Three-index inequalities that P, Q and G leave violated

Example 1: BBr⁺ at 1.90 Å (doublet), in 6-31G

BBr⁺, with its nuclei 1.90 Å apart along z. We keep 9 electrons in 21 localized ROHF/6-31G orbitals of the doublet, and freeze 30 core electrons. Filled in Hartree–Fock: 1 = σ(B–Br), 2 = s(Br), 3 = px(Br), 4 = py(Br). Half filled: 5 = sp(B). Empty: 6 = px(B), 7 = py(B), 8 = σ*(B–Br). Outer (empty, and beyond the valence shells): 9–12 = s, px, py, pz on B; 13–21 = s, px, py, pz, dxy, dyz, dz², dxz, dx²−y² on Br.

H is the Hamiltonian in these orbitals, defined by its integrals rounded to doubles, and E₀ is its lowest doublet energy, in this finite basis and not the continuum. Energies are in millihartree, measured from the Hartree–Fock energy, rounded to −2596.31710 hartree. Hartree–Fock means the solution that our iterations reach, which need not be the lowest. Bounds are proved, rounding errors included, and other numbers are only computed. The bounds are rounded outwards, and the windows between them come from the printed numbers. A solve can stop short of its optimum, usually by under 0.1 millihartree, so two solves of the same program can differ slightly.

A lower bound L comes from a semidefinite program that writes H − L as a sum of squares, plus terms that vanish at this electron number and spin. The P, Q and G conditions supply the squares O†O in which O is a sum of terms a_p a_q (P), of terms a†_p a†_q (Q), or of terms a†_p a_q and a constant (G). The T2′ condition supplies (C + u)†(C + u) + (C + v)(C + v)†, whose three-body parts cancel. Here C is a sum of cubic terms a†_p a_q a_r, and u and v are sums of single annihilators. The T1 condition supplies C†C + CC† with C a sum of terms a_p a_q a_r. We take the state with S_z = S, and call cubic terms doublet or quartet as they change S_z by ½ or 3/2. The quartet part of T2′ has no u or v, so it is plain T2. The dual program minimizes the energy over one- and two-electron density matrices that give the vanishing terms a zero mean and no allowed square a negative one. No real state need have these relaxed density matrices. A square's mean is a quadratic form in its coefficients, so each condition says that this form's matrix has no negative eigenvalue. To write it, we normal-order the terms with respect to Hartree–Fock, and count distinct products of spin-orbital operators as orthonormal.

An upper bound comes from a trial state, for which we try two or more choices of orbitals and starting point, suggested by a rough solve with the whole T2′ doublet, and keep the most promising. Apart from the bound, we compute the state's second-order perturbation correction, from a random sample of its terms if there are too many to sum.

A selected-CI trial state of about 1 million determinants in natural orbitals gives E₀ ≤ −99.9, and second-order perturbation theory would lower its energy by less than 0.01. P, Q and G give E₀ ≥ −120.2, so the window between the bounds is 20.3 wide.

We show by hand that no state has the relaxed density matrices of P, Q and G. Any C that is cubic in creators and annihilators has {C†, C} = C†C + CC† ≥ 0, and this anticommutator is at most a two-electron operator. To find short C that violate it, we take the terms that weigh most in the lowest eigenvectors of the T1 and T2 matrices, up to 900 for each spin and symmetry, and run a beam search over sums of up to four of them. Here are a few, picked for both violation and variety, with their coefficients rounded to integers. Spin orbitals are written as an orbital's number and a spin, n is a†a, and means are in thousandths. Everything is real, so ⟨{B†, A}⟩ = ⟨{A†, B}⟩.

Inequality 1 is of type T2, on 1 = σ(B–Br), 3 = px(Br), 4 = py(Br) and 5 = sp(B).
Let A = a†5↑ a4↓ a3↓ and B = a†1↑ a4↓ a3↓.
{A†, A} = n5↑ − n3↓ n5↑ − n4↓ n5↑ + n3↓ n4↓
{B†, B} = n1↑ − n1↑ n3↓ − n1↑ n4↓ + n3↓ n4↓
{A†, B} = a†1↑ a5↑ − n3↓ a†1↑ a5↑ − n4↓ a†1↑ a5↑
operator | trial state | relaxed
n5↑ | 968.2 | 958.3
n3↓ n5↑ | 950.3 | 937.4
n4↓ n5↑ | 950.3 | 937.4
n3↓ n4↓ | 952.3 | 919.0
a†1↑ a5↑ | 1.7 | 1.5
n3↓ a†1↑ a5↑ | 1.9 | 5.3
n4↓ a†1↑ a5↑ | 1.9 | 5.3
n1↑ | 980.7 | 976.7
n1↑ n3↓ | 959.2 | 942.8
n1↑ n4↓ | 959.2 | 942.8
At the relaxed density matrices:
⟨{A†, A}⟩ = 958.3 − 937.4 − 937.4 + 919.0 = 2.5
⟨{B†, B}⟩ = 976.7 − 942.8 − 942.8 + 919.0 = 10.1
⟨{A†, B}⟩ = 1.5 − 5.3 − 5.3 = −9.1
Take C = 2A + B. Then ⟨{C†, C}⟩ = 4·2.5 + 10.1 − 4·9.1 = −16.3.
That is negative, where the trial state gives 85.8. Imposing T2′ on these triples of orbitals, with every choice of spins and any u and v, raises the lower bound by 0.02.

Inequality 2 is of type T1, on 1 = σ(B–Br), 5 = sp(B), 6 = px(B) and 7 = py(B).
Let A = a7↑ a6↑ a5↑ and B = a7↑ a6↑ a1↑.
{A†, A} = 1 − n5↑ − n6↑ − n7↑ + n5↑ n6↑ + n5↑ n7↑ + n6↑ n7↑
{B†, B} = 1 − n1↑ − n6↑ − n7↑ + n1↑ n6↑ + n1↑ n7↑ + n6↑ n7↑
{A†, B} = −a†5↑ a1↑ + n6↑ a†5↑ a1↑ + n7↑ a†5↑ a1↑
operator | trial state | relaxed
n5↑ | 968.17 | 958.28
n6↑ | 41.42 | 47.87
n7↑ | 41.42 | 47.87
n5↑ n6↑ | 29.85 | 29.50
n5↑ n7↑ | 29.85 | 29.50
n6↑ n7↑ | 2.05 | 4.13
a†5↑ a1↑ | 1.72 | 1.47
n6↑ a†5↑ a1↑ | −2.49 | −5.22
n7↑ a†5↑ a1↑ | −2.49 | −5.22
n1↑ | 980.75 | 976.70
n1↑ n6↑ | 37.36 | 40.65
n1↑ n7↑ | 37.36 | 40.65
At the relaxed density matrices:
⟨{A†, A}⟩ = 1000 − 958.28 − 47.87 − 47.87 + 29.50 + 29.50 + 4.13 = 9.11
⟨{B†, B}⟩ = 1000 − 976.70 − 47.87 − 47.87 + 40.65 + 40.65 + 4.13 = 12.99
⟨{A†, B}⟩ = −1.47 − 5.22 − 5.22 = −11.91
Take C = 4A + 3B. Then ⟨{C†, C}⟩ = 16·9.11 + 9·12.99 − 24·11.91 = −23.17.
That is negative, where the trial state gives 129.66. Imposing T1 on these triples of orbitals, with every choice of spins, raises the lower bound by less than 0.01.

Inequality 3 is of type T1, on 3 = px(Br), 4 = py(Br), 6 = px(B), 7 = py(B) and 15 = outer py(Br).
Let A = a15↑ a4↑ a3↑ and B = a15↑ a7↑ a6↑.
{A†, A} = 1 − n3↑ − n4↑ − n15↑ + n3↑ n4↑ + n3↑ n15↑ + n4↑ n15↑
{B†, B} = 1 − n6↑ − n7↑ − n15↑ + n6↑ n7↑ + n6↑ n15↑ + n7↑ n15↑
{A†, B} = a†3↑ a†4↑ a7↑ a6↑
operator | trial state | relaxed
n3↑ | 966.47 | 960.92
n4↑ | 966.47 | 960.92
n15↑ | 2.72 | 4.37
n3↑ n4↑ | 935.31 | 923.82
n3↑ n15↑ | 2.36 | 3.22
n4↑ n15↑ | 0.38 | 0.45
a†3↑ a†4↑ a7↑ a6↑ | −36.71 | −38.74
n6↑ | 41.42 | 47.87
n7↑ | 41.42 | 47.87
n6↑ n7↑ | 2.05 | 4.13
n6↑ n15↑ | 0.18 | 1.67
n7↑ n15↑ | 0.06 | 1.21
At the relaxed density matrices:
⟨{A†, A}⟩ = 1000 − 960.92 − 960.92 − 4.37 + 923.82 + 3.22 + 0.45 = 1.28
⟨{B†, B}⟩ = 1000 − 47.87 − 47.87 − 4.37 + 4.13 + 1.67 + 1.21 = 906.90
⟨{A†, B}⟩ = −38.74
Take C = 20A + B. Then ⟨{C†, C}⟩ = 400·1.28 + 906.90 − 40·38.74 = −130.70.
That is negative, where the trial state gives 404.33. Imposing T1 on these triples of orbitals, with every choice of spins, raises the lower bound by less than 0.01.

Inequality 4 is of type T1, on 3 = px(Br), 4 = py(Br), 6 = px(B), 7 = py(B) and 14 = outer px(Br).
Let A = a14↑ a3↑ a4↓, B = a14↑ a4↑ a3↓ and D = a14↑ a6↑ a7↓.
{A†, A} = 1 − n3↑ − n14↑ − n4↓ + n3↑ n14↑ + n3↑ n4↓ + n4↓ n14↑
{B†, B} = 1 − n4↑ − n14↑ − n3↓ + n4↑ n14↑ + n3↓ n4↑ + n3↓ n14↑
{D†, D} = 1 − n6↑ − n14↑ − n7↓ + n6↑ n14↑ + n6↑ n7↓ + n7↓ n14↑
{A†, B} = a†3↑ a†4↓ a3↓ a4↑
{A†, D} = a†3↑ a†4↓ a7↓ a6↑
{B†, D} = a†4↑ a†3↓ a7↓ a6↑
operator | trial state | relaxed
n3↑ | 966.47 | 960.92
n14↑ | 2.72 | 4.37
n4↓ | 975.18 | 958.58
n3↑ n14↑ | 0.38 | 0.45
n3↑ n4↓ | 945.38 | 924.42
n4↓ n14↑ | 2.21 | 2.62
a†3↑ a†4↓ a3↓ a4↑ | 1.59 | 2.88
a†3↑ a†4↓ a7↓ a6↑ | −45.02 | −56.01
n4↑ | 966.47 | 960.92
n3↓ | 975.18 | 958.59
n4↑ n14↑ | 2.36 | 3.22
n3↓ n4↑ | 945.38 | 924.42
n3↓ n14↑ | 1.61 | 1.44
a†4↑ a†3↓ a7↓ a6↑ | −12.20 | −15.73
n6↑ | 41.42 | 47.87
n7↓ | 21.17 | 27.54
n6↑ n14↑ | 0.06 | 1.21
n6↑ n7↓ | 2.98 | 5.77
n7↓ n14↑ | 0.17 | 1.09
At the relaxed density matrices:
⟨{A†, A}⟩ = 1000 − 960.92 − 4.37 − 958.58 + 0.45 + 924.42 + 2.62 = 3.62
⟨{B†, B}⟩ = 1000 − 960.92 − 4.37 − 958.59 + 3.22 + 924.42 + 1.44 = 5.20
⟨{D†, D}⟩ = 1000 − 47.87 − 4.37 − 27.54 + 1.21 + 5.77 + 1.09 = 928.29
⟨{A†, B}⟩ = 2.88
⟨{A†, D}⟩ = −56.01
⟨{B†, D}⟩ = −15.73
Take C = 20A − 7B + D. Then ⟨{C†, C}⟩ = 400·3.62 + 49·5.20 + 928.29 − 280·2.88 − 40·56.01 + 14·15.73 = −195.49.
That is negative, where the trial state gives 546.72. Imposing T1 on these triples of orbitals, with every choice of spins, raises the lower bound by less than 0.01.

Inequality 5 is of type T1, on 3 = px(Br), 4 = py(Br), 6 = px(B), 7 = py(B) and 15 = outer py(Br).
Let A = a15↑ a4↑ a3↓, B = a15↑ a3↑ a4↓, D = a15↑ a4↑ a6↓ and F = a15↑ a7↑ a6↓.
{A†, A} = 1 − n4↑ − n15↑ − n3↓ + n4↑ n15↑ + n3↓ n4↑ + n3↓ n15↑
{B†, B} = 1 − n3↑ − n15↑ − n4↓ + n3↑ n15↑ + n3↑ n4↓ + n4↓ n15↑
{D†, D} = 1 − n4↑ − n15↑ − n6↓ + n4↑ n15↑ + n4↑ n6↓ + n6↓ n15↑
{F†, F} = 1 − n7↑ − n15↑ − n6↓ + n7↑ n15↑ + n6↓ n7↑ + n6↓ n15↑
{A†, B} = a†4↑ a†3↓ a4↓ a3↑
{A†, D} = −a†3↓ a6↓ + n4↑ a†3↓ a6↓ + n15↑ a†3↓ a6↓
{A†, F} = a†4↑ a†3↓ a6↓ a7↑
{B†, D} = a†3↑ a†4↓ a6↓ a4↑
{B†, F} = a†3↑ a†4↓ a6↓ a7↑
{D†, F} = −a†4↑ a7↑ + n15↑ a†4↑ a7↑ + n6↓ a†4↑ a7↑
operator | trial state | relaxed
n4↑ | 966.47 | 960.92
n15↑ | 2.72 | 4.37
n3↓ | 975.18 | 958.59
n4↑ n15↑ | 0.38 | 0.45
n3↓ n4↑ | 945.38 | 924.42
n3↓ n15↑ | 2.21 | 2.63
a†4↑ a†3↓ a4↓ a3↑ | 1.59 | 2.88
a†3↓ a6↓ | 18.02 | 19.39
n4↑ a†3↓ a6↓ | 24.61 | 27.66
n15↑ a†3↓ a6↓ | 0.10 | 0.04
a†4↑ a†3↓ a6↓ a7↑ | −45.02 | −56.01
n3↑ | 966.47 | 960.92
n4↓ | 975.18 | 958.58
n3↑ n15↑ | 2.36 | 3.22
n3↑ n4↓ | 945.38 | 924.42
n4↓ n15↑ | 1.61 | 1.44
a†3↑ a†4↓ a6↓ a4↑ | 1.75 | 2.52
a†3↑ a†4↓ a6↓ a7↑ | −12.20 | −15.73
n6↓ | 21.17 | 27.54
n4↑ n6↓ | 18.27 | 23.36
n6↓ n15↑ | 0.17 | 1.09
a†4↑ a7↑ | 87.74 | 88.98
n15↑ a†4↑ a7↑ | 0.02 | −0.32
n6↓ a†4↑ a7↑ | −2.85 | −3.97
n7↑ | 41.42 | 47.87
n7↑ n15↑ | 0.06 | 1.21
n6↓ n7↑ | 2.98 | 5.76
At the relaxed density matrices:
⟨{A†, A}⟩ = 1000 − 960.92 − 4.37 − 958.59 + 0.45 + 924.42 + 2.63 = 3.62
⟨{B†, B}⟩ = 1000 − 960.92 − 4.37 − 958.58 + 3.22 + 924.42 + 1.44 = 5.21
⟨{D†, D}⟩ = 1000 − 960.92 − 4.37 − 27.54 + 0.45 + 23.36 + 1.09 = 32.07
⟨{F†, F}⟩ = 1000 − 47.87 − 4.37 − 27.54 + 1.21 + 5.76 + 1.09 = 928.28
⟨{A†, B}⟩ = 2.88
⟨{A†, D}⟩ = −19.39 + 27.66 + 0.04 = 8.31
⟨{A†, F}⟩ = −56.01
⟨{B†, D}⟩ = 2.52
⟨{B†, F}⟩ = −15.73
⟨{D†, F}⟩ = −88.98 − 0.32 − 3.97 = −93.27
Take C = 20A − 7B − 2D + F. Then ⟨{C†, C}⟩ = 400·3.62 + 49·5.21 + 4·32.07 + 928.28 − 280·2.88 − 80·8.31 − 40·56.01 + 28·2.52 + 14·15.73 + 4·93.27 = −287.89.
That is negative, where the trial state gives 536.64. Imposing T1 on these triples of orbitals, with every choice of spins, raises the lower bound by 0.01.

Now we try longer operators. For each condition below we find the lowest eigenvector of its whole matrix at the relaxed density matrices of P, Q and G. We rank its cubic terms by their squared coefficient times their diagonal element's height above that eigenvalue. We take the highest, with every choice of spins on the same orbitals, and impose the condition on those alone, with any u and v for T2′. The eigenvalues are those of that smaller matrix, in thousandths. A negative eigenvalue is a violation, and any above −0.05 is shown as 0.

T1 quartet:
cubic terms | lowest eigenvalue | fifth | E₀ ≥ | gain
20 | −4.0 | 0 | −120.1 | 0.1
60 | −5.0 | 0 | −120.1 | 0.1
200 | −5.2 | −0.7 | −119.9 | 0.3
2660 (all) | −5.2 | −1.8 | −119.4 | 0.8

T2 quartet:
cubic terms | lowest eigenvalue | fifth | E₀ ≥ | gain
20 | −6.0 | 0 | −120.0 | 0.2
60 | −11.4 | 0 | −119.7 | 0.5
200 | −12.9 | −0.7 | −119.5 | 0.7
600 | −13.1 | −2.6 | −119.1 | 1.1
8820 (all) | −13.1 | −6.6 | −113.4 | 6.8

T2′ doublet:
cubic terms | lowest eigenvalue | fifth | E₀ ≥ | gain
40 | −5.0 | 0 | −120.1 | 0.1
136 | −18.2 | −1.2 | −118.9 | 1.3
366 | −24.5 | −6.2 | −117.1 | 3.1
1000 | −27.8 | −13.2 | −112.3 | 7.9
2864 | −28.6 | −15.2 | −107.2 | 13.0
27342 (all) | −28.6 | −17.3 | −101.0 | 19.2

Example 2: BS at 2.80 Å (doublet), in 6-31+G

The definitions and methods carry over from above, with every symbol now referring to this example.

BS, with its nuclei 2.80 Å apart along z. We keep 9 electrons in 24 localized ROHF/6-31+G orbitals of the doublet, and freeze 12 core electrons. Filled in Hartree–Fock: 1 = s(B), 2 = s(S), 3 = px(S), 4 = py(S). Half filled: 5 = σ(B–S). Empty: 6 = px(B), 7 = py(B), 8 = σ*(B–S). Outer (empty, and beyond the valence shells): 9–16 = s, s′, px, py, pz, px′, py′, pz′ on B; 17–24 = s, s′, px, py, pz, px′, py′, pz′ on S.

Energies are in millihartree, measured from the Hartree–Fock energy, rounded to −421.95547 hartree.

A selected-CI trial state of about 500,000 determinants in atom-centred orbitals gives E₀ ≤ −157.6, and second-order perturbation theory would lower its energy by 0.06. P, Q and G give E₀ ≥ −197.9, so the window between the bounds is 40.3 wide.

Inequality 1 is of type T1, on 1 = s(B), 6 = px(B) and 7 = py(B).
Let C = a7↑ a6↑ a1↓.
{C†, C} = 1 − n6↑ − n7↑ − n1↓ + n6↑ n7↑ + n1↓ n6↑ + n1↓ n7↑
operator | trial state | relaxed
n6↑ | 47.9 | 91.3
n7↑ | 31.7 | 91.3
n1↓ | 939.9 | 901.3
n6↑ n7↑ | 1.1 | 8.1
n1↓ n6↑ | 24.7 | 36.2
n1↓ n7↑ | 5.9 | 36.2
At the relaxed density matrices:
⟨{C†, C}⟩ = 1000 − 91.3 − 91.3 − 901.3 + 8.1 + 36.2 + 36.2 = −3.4
That is negative, where the trial state gives 12.2. Imposing T1 on this triple of orbitals, with every choice of spins, raises the lower bound by 0.05.

Inequality 2 is of type T1, on 3 = px(S), 4 = py(S), 5 = σ(B–S), 7 = py(B) and 8 = σ*(B–S).
Let A = a5↓ a4↓ a3↓ and B = a8↓ a7↓ a3↓.
{A†, A} = 1 − n3↓ − n4↓ − n5↓ + n3↓ n4↓ + n3↓ n5↓ + n4↓ n5↓
{B†, B} = 1 − n3↓ − n7↓ − n8↓ + n3↓ n7↓ + n3↓ n8↓ + n7↓ n8↓
{A†, B} = a†4↓ a†5↓ a8↓ a7↓
operator | trial state | relaxed
n3↓ | 939.23 | 486.61
n4↓ | 22.63 | 486.60
n5↓ | 861.82 | 775.28
n3↓ n4↓ | 15.27 | 62.56
n3↓ n5↓ | 825.05 | 346.69
n4↓ n5↓ | 6.61 | 346.67
a†4↓ a†5↓ a8↓ a7↓ | −0.47 | −85.71
n7↓ | 26.81 | 89.99
n8↓ | 123.90 | 148.02
n3↓ n7↓ | 25.07 | 40.30
n3↓ n8↓ | 99.25 | 75.97
n7↓ n8↓ | 3.02 | 24.37
At the relaxed density matrices:
⟨{A†, A}⟩ = 1000 − 486.61 − 486.60 − 775.28 + 62.56 + 346.69 + 346.67 = 7.43
⟨{B†, B}⟩ = 1000 − 486.61 − 89.99 − 148.02 + 40.30 + 75.97 + 24.37 = 416.02
⟨{A†, B}⟩ = −85.71
Take C = 4A + B. Then ⟨{C†, C}⟩ = 16·7.43 + 416.02 − 8·85.71 = −150.78.
That is negative, where the trial state gives 405.64. Imposing T1 on these triples of orbitals, with every choice of spins, raises the lower bound by 0.03.

Inequality 3 is of type T2, on 1 = s(B), 5 = σ(B–S) and 8 = σ*(B–S).
Let A = a†1↓ a8↑ a1↑ and B = a†1↓ a5↑ a1↑.
{A†, A} = n1↓ + n1↑ n8↑ − n1↑ n1↓ − n1↓ n8↑
{B†, B} = n1↓ + n1↑ n5↑ − n1↑ n1↓ − n1↓ n5↑
{A†, B} = n1↑ a†8↑ a5↑ − n1↓ a†8↑ a5↑
operator | trial state | relaxed
n1↓ | 939.9 | 901.3
n1↑ n8↑ | 188.4 | 181.4
n1↑ n1↓ | 932.8 | 894.6
n1↓ n8↑ | 189.2 | 182.6
n1↑ a†8↑ a5↑ | −286.3 | −310.0
n1↓ a†8↑ a5↑ | −287.8 | −323.3
n1↑ n5↑ | 756.7 | 716.6
n1↓ n5↑ | 760.0 | 713.6
At the relaxed density matrices:
⟨{A†, A}⟩ = 901.3 + 181.4 − 894.6 − 182.6 = 5.5
⟨{B†, B}⟩ = 901.3 + 716.6 − 894.6 − 713.6 = 9.7
⟨{A†, B}⟩ = −310.0 + 323.3 = 13.3
Take C = A − B. Then ⟨{C†, C}⟩ = 5.5 + 9.7 − 2·13.3 = −11.4.
That is negative, where the trial state gives 7.1. Imposing T2′ on these triples of orbitals, with every choice of spins and any u and v, raises the lower bound by 0.48.

Inequality 4 is of type T2, on 1 = s(B), 5 = σ(B–S) and 8 = σ*(B–S).
Let A = a†1↑ a5↑ a1↓ and B = a†1↑ a8↑ a1↓.
{A†, A} = n1↑ − n1↑ n5↑ − n1↑ n1↓ + n1↓ n5↑
{B†, B} = n1↑ − n1↑ n8↑ − n1↑ n1↓ + n1↓ n8↑
{A†, B} = −n1↑ a†5↑ a8↑ + n1↓ a†5↑ a8↑
operator | trial state | relaxed
n1↑ | 939.6 | 905.0
n1↑ n5↑ | 756.7 | 716.6
n1↑ n1↓ | 932.8 | 894.6
n1↓ n5↑ | 760.0 | 713.6
n1↑ a†5↑ a8↑ | −286.3 | −310.0
n1↓ a†5↑ a8↑ | −287.8 | −323.3
n1↑ n8↑ | 188.4 | 181.4
n1↓ n8↑ | 189.2 | 182.6
At the relaxed density matrices:
⟨{A†, A}⟩ = 905.0 − 716.6 − 894.6 + 713.6 = 7.4
⟨{B†, B}⟩ = 905.0 − 181.4 − 894.6 + 182.6 = 11.6
⟨{A†, B}⟩ = 310.0 − 323.3 = −13.3
Take C = A + B. Then ⟨{C†, C}⟩ = 7.4 + 11.6 − 2·13.3 = −7.6.
That is negative, where the trial state gives 14.7. Imposing T2′ on these triples of orbitals, with every choice of spins and any u and v, raises the lower bound by 0.48.

Inequality 5 is of type T1, on 4 = py(S), 7 = py(B) and 20 = outer py(S).
Let A = a7↑ a4↑ a4↓ and B = a20↑ a4↑ a4↓.
{A†, A} = 1 − n4↑ − n7↑ − n4↓ + n4↑ n7↑ + n4↑ n4↓ + n4↓ n7↑
{B†, B} = 1 − n4↑ − n20↑ − n4↓ + n4↑ n20↑ + n4↑ n4↓ + n4↓ n20↑
{A†, B} = −a†7↑ a20↑ + n4↑ a†7↑ a20↑ + n4↓ a†7↑ a20↑
operator | trial state | relaxed
n4↑ | 967.6 | 934.3
n7↑ | 31.7 | 91.3
n4↓ | 22.6 | 486.6
n4↑ n7↑ | 26.7 | 44.3
n4↑ n4↓ | 1.9 | 427.5
n4↓ n7↑ | 1.5 | 41.1
a†7↑ a20↑ | 3.0 | 6.5
n4↑ a†7↑ a20↑ | −0.5 | −0.2
n4↓ a†7↑ a20↑ | 0.3 | 1.4
n20↑ | 6.7 | 8.8
n4↑ n20↑ | 0.9 | 0.3
n4↓ n20↑ | 0.7 | 3.2
At the relaxed density matrices:
⟨{A†, A}⟩ = 1000 − 934.3 − 91.3 − 486.6 + 44.3 + 427.5 + 41.1 = 0.7
⟨{B†, B}⟩ = 1000 − 934.3 − 8.8 − 486.6 + 0.3 + 427.5 + 3.2 = 1.3
⟨{A†, B}⟩ = −6.5 − 0.2 + 1.4 = −5.3
Take C = A + B. Then ⟨{C†, C}⟩ = 0.7 + 1.3 − 2·5.3 = −8.6.
That is negative, where the trial state gives 8.4. Imposing T1 on these triples of orbitals, with every choice of spins, raises the lower bound by less than 0.01.

Inequality 6 is of type T2, on 3 = px(S), 4 = py(S), 6 = px(B) and 7 = py(B).
Let A = a†7↑ a6↓ a3↓, B = a†6↑ a7↓ a3↓ and D = a†6↑ a6↓ a4↓.
{A†, A} = n7↑ − n3↓ n7↑ − n6↓ n7↑ + n3↓ n6↓
{B†, B} = n6↑ − n3↓ n6↑ − n6↑ n7↓ + n3↓ n7↓
{D†, D} = n6↑ − n4↓ n6↑ − n6↑ n6↓ + n4↓ n6↓
{A†, B} = −a†6↑ a†6↓ a7↓ a7↑
{A†, D} = −a†6↑ a†3↓ a4↓ a7↑
{B†, D} = a†3↓ a†7↓ a6↓ a4↓
operator | trial state | relaxed
n7↑ | 31.7 | 91.3
n3↓ n7↑ | 29.1 | 65.2
n6↓ n7↑ | 1.9 | 12.2
n3↓ n6↓ | 23.0 | 1.0
a†6↑ a†6↓ a7↓ a7↑ | 23.1 | 35.8
a†6↑ a†3↓ a4↓ a7↑ | 1.0 | −1.3
n6↑ | 47.9 | 91.3
n3↓ n6↑ | 39.4 | 41.1
n6↑ n7↓ | 0.8 | 12.2
n3↓ n7↓ | 25.1 | 40.3
a†3↓ a†7↓ a6↓ a4↓ | −0.6 | −39.9
n4↓ n6↑ | 6.6 | 65.2
n6↑ n6↓ | 23.6 | 38.7
n4↓ n6↓ | 0.5 | 40.3
At the relaxed density matrices:
⟨{A†, A}⟩ = 91.3 − 65.2 − 12.2 + 1.0 = 14.9
⟨{B†, B}⟩ = 91.3 − 41.1 − 12.2 + 40.3 = 78.3
⟨{D†, D}⟩ = 91.3 − 65.2 − 38.7 + 40.3 = 27.7
⟨{A†, B}⟩ = −35.8
⟨{A†, D}⟩ = 1.3
⟨{B†, D}⟩ = −39.9
Take C = A + B + D. Then ⟨{C†, C}⟩ = 14.9 + 78.3 + 27.7 − 2·35.8 + 2·1.3 − 2·39.9 = −27.9.
That is negative, where the trial state gives 25.3. Imposing T2′ on these triples of orbitals, with every choice of spins and any u and v, raises the lower bound by 0.03.

Inequality 7 is of type T2, on 1 = s(B), 3 = px(S), 5 = σ(B–S), 6 = px(B) and 8 = σ*(B–S).
Let A = a†1↑ a8↓ a1↓, B = a†8↑ a8↓ a5↓, D = a†5↑ a8↓ a5↓ and F = a†6↑ a3↓ a1↓.
{A†, A} = n1↑ − n1↑ n1↓ − n1↑ n8↓ + n1↓ n8↓
{B†, B} = n8↑ − n5↓ n8↑ − n8↑ n8↓ + n5↓ n8↓
{D†, D} = n5↑ − n5↑ n5↓ − n5↑ n8↓ + n5↓ n8↓
{F†, F} = n6↑ − n1↓ n6↑ − n3↓ n6↑ + n1↓ n3↓
{A†, B} = −a†8↑ a†1↓ a5↓ a1↑
{A†, D} = −a†5↑ a†1↓ a5↓ a1↑
{A†, F} = −a†6↑ a†8↓ a3↓ a1↑
{B†, D} = a†5↑ a8↑ − n5↓ a†5↑ a8↑ − n8↓ a†5↑ a8↑
{B†, F} = 0
{D†, F} = 0
operator | trial state | relaxed
n1↑ | 939.57 | 905.04
n1↑ n1↓ | 932.76 | 894.62
n1↑ n8↓ | 110.54 | 102.45
n1↓ n8↓ | 110.25 | 92.52
a†8↑ a†1↓ a5↓ a1↑ | −1.46 | −11.18
a†5↑ a†1↓ a5↓ a1↑ | 3.17 | −3.06
a†6↑ a†8↓ a3↓ a1↑ | −2.56 | −15.72
n8↑ | 206.64 | 245.26
n5↓ n8↑ | 156.54 | 184.04
n8↑ n8↓ | 40.95 | 42.45
n5↓ n8↓ | 8.30 | 1.49
a†5↑ a8↑ | −302.64 | −329.32
n5↓ a†5↑ a8↑ | −311.38 | −307.44
n8↓ a†5↑ a8↑ | 9.87 | 6.34
n5↑ | 806.12 | 761.95
n5↑ n5↓ | 705.97 | 584.71
n5↑ n8↓ | 87.43 | 113.39
n6↑ | 47.92 | 91.30
n1↓ n6↑ | 24.74 | 36.20
n3↓ n6↑ | 39.41 | 41.09
n1↓ n3↓ | 882.69 | 438.83
At the relaxed density matrices:
⟨{A†, A}⟩ = 905.04 − 894.62 − 102.45 + 92.52 = 0.49
⟨{B†, B}⟩ = 245.26 − 184.04 − 42.45 + 1.49 = 20.26
⟨{D†, D}⟩ = 761.95 − 584.71 − 113.39 + 1.49 = 65.34
⟨{F†, F}⟩ = 91.30 − 36.20 − 41.09 + 438.83 = 452.84
⟨{A†, B}⟩ = 11.18
⟨{A†, D}⟩ = 3.06
⟨{A†, F}⟩ = 15.72
⟨{B†, D}⟩ = −329.32 + 307.44 − 6.34 = −28.22
Take C = 15A − 10B − 5D − F. Then ⟨{C†, C}⟩ = 225·0.49 + 100·20.26 + 25·65.34 + 452.84 − 300·11.18 − 150·3.06 − 30·15.72 − 100·28.22 = −2884.01.
That is negative, where the trial state gives 4451.66. Imposing T2′ on these triples of orbitals, with every choice of spins and any u and v, raises the lower bound by 0.23.

Now we try longer operators.

T1 quartet:
cubic terms | lowest eigenvalue | fifth | E₀ ≥ | gain
20 | −28.2 | 0 | −197.5 | 0.4
60 | −29.4 | 0 | −197.5 | 0.4
200 | −29.7 | 0 | −197.5 | 0.4
4048 (all) | −29.7 | −2.1 | −197.3 | 0.6

T2′ doublet:
cubic terms | lowest eigenvalue | fifth | E₀ ≥ | gain
24 | −32.2 | 0 | −197.1 | 0.8
114 | −58.8 | −15.3 | −194.1 | 3.8
362 | −73.4 | −44.3 | −188.7 | 9.2
1080 | −79.5 | −51.5 | −183.9 | 14.0
3050 | −81.7 | −57.3 | −176.5 | 21.4
7846 | −81.9 | −58.1 | −169.0 | 28.9
40896 (all) | −81.9 | −58.2 | −162.7 | 35.2